Rotational levels of ²³Na²⁸Si up to J = 80

For the ⁴Σ⁻ state of ²³Na²⁸Si, with electron spin ignored, let ρ = r/(2.7 Å) > 0 be the scaled bond length and z = 1 − 1/ρ. At rotational quantum number J, in cm⁻¹,

H_J = 0.1832(−d²/dρ² + J(J + 1)/ρ²) + V, V = 93000z² − 68000z³ − 48000z⁴ − 100000z⁵ + 1200000z⁶.

The constant B = 0.1832 belongs to the reduced mass 12.62 u. V was fitted to CCSD(T)/def2-TZVPP energies from 2.35 to 3.32 Å (rms error 1 cm⁻¹ about its unrounded minimum) and made to keep a single well outside that range; the rounded numbers define H_J.

Bound the lowest eigenvalue E(J) for J ≤ 80, and the rotational constant B₀ = 0.1832⟨1/ρ²⟩ of the J = 0 state. All claims are about this model, not about experiment.

Bounds, including the coefficients of linear ones, the range of B₀'s percentage change and any figure marked "at least", are rounded outwards (lower ones down, upper ones up). Gaps and percentages come from the printed numbers.

By Sturm's theorem V ≥ 75380(z − 0.0002)² − 0.02 for all z < 1. The right side is Kratzer's potential, 75380/ρ² − 150729.8/ρ + 75349.83. Its 1/ρ² term joins the centrifugal one, leaving a Coulomb problem at any J. With g = 75380/0.1832 = 411462.882 and n = ½ + √(g + (J + ½)²),

E(J) ≥ 75380·0.9998²·(1 − g/n²) − 0.02.

At J = 0, n = 641.953920 and E ≥ 117.3; at J = 80, n = 646.985214 and E ≥ 1282.8. The curve 75000z², also under V and with its own g = 409388.646, gives a lower bound β on the next level when n is raised by 1.

Trial functions ρ^p exp(−bρ) have rational moments. For J = 0 take p = 711.55 and b = 710, so that (1423.1 − k)⟨zᵏ⁺¹⟩ = (3.1 − 2k)⟨zᵏ⟩ + k⟨zᵏ⁻¹⟩ and ⟨z⟩ = 0.00218, ⟨z²⟩ = 0.000704870, ⟨z³⟩ = 2.619×10⁻⁶, ⟨z⁴⟩ = 1.48×10⁻⁶, ⟨z⁵⟩ = 2.26×10⁻⁹ and ⟨z⁶⟩ = 5.22×10⁻⁹. The kinetic energy is 0.1832·710²/1422.1 = 64.9400 and ⟨V⟩ = 65.5529 − 0.1781 − 0.0712 − 0.0002 + 0.0063. The sum ε, rounded up below, is an upper bound, and with the variance σ² Temple's lower bound is ε − σ²/(β − ε).

J | Kratzer's bound | p | b | ε | σ² | β | Temple's bound
0 | 117.3 | 711.55 | 710 | 130.250 | 9.91 | 350.4 | 130.204
20 | 194.0 | 712.1 | 710 | 206.850 | 9.86 | 426.7 | 206.804
40 | 415.7 | 710.85 | 707 | 428.632 | 9.79 | 647.6 | 428.586
60 | 780.1 | 708.7 | 702 | 793.491 | 9.90 | 1010.3 | 793.444
80 | 1282.8 | 706.6 | 696 | 1297.954 | 9.81 | 1510.9 | 1297.907

At J = 80 the gap between the bounds, relative to the rotational energy 1168, is 1.3% with Kratzer's curve (200 ms) and 0.0040% with Temple's (70 ms, given β). Mixing in the powers ρ^(p−2) to ρ^(p+2) gives [1297.940564, 1297.940576], or 1.0×10⁻⁶% (4 ms, given β, p and b), and with ρ^(p−4) to ρ^(p+4) the gap is 8.6×10⁻⁸% (6 ms). Those nine functions give 130.237066 ≤ E(0) ≤ 130.237067, 206.836446 ≤ E(20) ≤ 206.836447, 428.618466 ≤ E(40) ≤ 428.618467, 793.477394 ≤ E(60) ≤ 793.477395 and 1297.940573 ≤ E(80) ≤ 1297.940574.

H_J is linear in λ = J(J + 1), so E is a minimum of linear functions and concave in λ. It lies above the chord from λ = 0 to 6480, and below the line given by the J = 0 trial function, whose ⟨1/ρ²⟩ is 1420²/(1423.1·1422.1). For all 81 values of J at once,

130.237 + 0.180201λ ≤ E(J) ≤ 130.25 + 0.182531λ.

At J = 40 (λ = 1640) this reads 425.76664 ≤ E ≤ 429.60084. The chord loses 2.9 there, against 13 for Kratzer's curve.

B₀ is the slope at λ = 0, so it lies between the slopes of the chords on either side. The operator is just as well defined for the unphysical λ = ±¼. Thirteen functions give E ≥ 130.191434059 at λ = −¼, E ≤ 130.237066816 at 0 and E ≥ 130.282699527 at ¼, so 0.18253084 ≤ B₀ ≤ 0.18253103. Zero-point motion thus changes the rotational constant of ²³Na²⁸Si by −0.3653% to −0.3651%. Dunham's first-order estimate, with ω = 2√(0.1832·93000) and a₁ = −68000/93000 − 2, is B + 3B²(1 + a₁)/ω = 0.18253230, too high by at least 1.2×10⁻⁶.

Concavity also makes the rigid rotor E(0) + B₀λ an upper bound. Its certified excess, beside the usual centrifugal estimate (0.1832²/93000)λ², is:

J | excess | estimate
20 | [0.063571, 0.063654] | 0.06365999
40 | [0.96917, 0.96950] | 0.97063
60 | [4.82254, 4.82325] | 4.8343
80 | [15.0963, 15.0976] | 15.1537

At J = 80 the estimate is too high by at least 0.056.

Gaps and ratios use the printed bounds unless stated. Intermediate decimals and uncertified values are each rounded from full precision.